Casimir inequalities for the spin-½ Heisenberg checkerboard ladder

Each cell n ∈ ℤ has spins aₙ, bₙ, cₙ and dₙ of length ½ (ħ = 1), and

H = Σₙ [aₙ·cₙ + bₙ·dₙ + cₙ·aₙ₊₁ + dₙ·bₙ₊₁ + aₙ·bₙ + cₙ·dₙ − aₙ·dₙ − bₙ·cₙ].

Bound the ground-state energy per cell, e, in exact rationals by adding angular momenta.

Bounds and percentage ranges are rounded outwards (lower ends down, upper ends up). The gap and percentages come from the printed bounds.

Averaged over n, let x = ⟨aₙ·cₙ + bₙ·dₙ⟩/2, y = ⟨cₙ·aₙ₊₁ + dₙ·bₙ₊₁⟩/2, z = ⟨aₙ·bₙ + cₙ·dₙ⟩/2 and u = ⟨aₙ·dₙ + bₙ·cₙ⟩/2, so that e = 2x + 2y + 2z − 2u. A block here is two groups of spins, with one coupling inside each and one between them. The pairs in a group of total length A add up to [A(A + 1) − Σs(s + 1)]/2, and groups of lengths A ≥ B have a scalar product in [−B(A + 1), AB]. A block's lowest level, averaged over its images under the lattice's symmetries, is a linear inequality on the means, and a linear program combines these.

Single bonds give x ≥ −3/4, y ≥ −3/4, z ≥ −3/4 and u ≤ 1/4, so e ≥ −3/2 − 3/2 − 3/2 − 1/2 = −5.

Blocks of three spins:
- c₁·(a₁ + a₂) ≥ −½×(1 + 1), so x + y ≥ −1 (the last optimum had −3/2).
- a₁·(b₁ + c₁) ≥ −½×(1 + 1), so x + z ≥ −1 (was −3/2).
- c₁·(d₁ + a₂) ≥ −½×(1 + 1), so y + z ≥ −1 (was −3/2).
Then e = (x + y) + (x + z) + (y + z) − 2u ≥ −1 − 1 − 1 − 1/2 = −7/2 = −3.5. An optimal point is x = −1/2, y = −1/2, z = −1/2, u = 1/4.

Blocks of four spins:
- c₁·(a₁ + d₁ + a₂) ≥ −½×(3/2 + 1), so x + y + z ≥ −5/4 (was −3/2).
Then e = 2(x + y + z) − 2u ≥ −5/2 − 1/2 = −3. An optimal point is x = −3/4, y = −1/4, z = −1/4, u = 1/4. Such blocks of five or six gain nothing in x, y, z and u alone.

All two-group blocks of up to six among seven consecutive spins (ordered a₁, b₁, c₁, d₁, a₂, …), with 11 unknowns, stay at −3.

From above, take products of blocks in which two groups at full length are coupled to their least total spin. The projection theorem gives the moments, and a bond between blocks has their product. Periods of 1 and 2 cells were searched.
- Single spins, repeated every cell: point a₁, d₁ up and b₁, c₁ down. Then x = −1/4, y = −1/4, z = −1/4 and u = 1/4, so e ≤ −2.
- Pairs: nothing lower was found.
- Up to four spins, repeated every cell: couple a₁ + d₁ (spin 1) with b₁ + c₁ (spin 1) to a singlet, so that, for example, ⟨a₁·b₁⟩ = −1/2. Then x = −1/2, y = 0, z = −1/2 and u = 1/4, so e ≤ −5/2 = −2.5.

Numerically, weighted clusters of 13 spins certify e ≥ −2.788 (2 s for the best cluster tried), and a matrix-product state of bond dimension 32 certifies e ≤ −2.765 (0.9 s). The gap between the rational bounds −3 and −5/2 is 0.500, about 18% of |e| ≈ 2.765. By the numerical bounds, the rational lower bound's own error is 42 to 47% of that gap.

The matrix-product state has x = −0.412, y = −0.283, z = −0.453 and u = 0.235 (uncertified). Its excess over −3 is the sum of each inequality's slack times its multiplier:

inequality | slack | multiplier | product
x + y + z ≥ −5/4 | 0.102 | 2 | 0.204
u ≤ 1/4 | 0.015 | 2 | 0.030

These products, from the rounded means, add up to 0.234.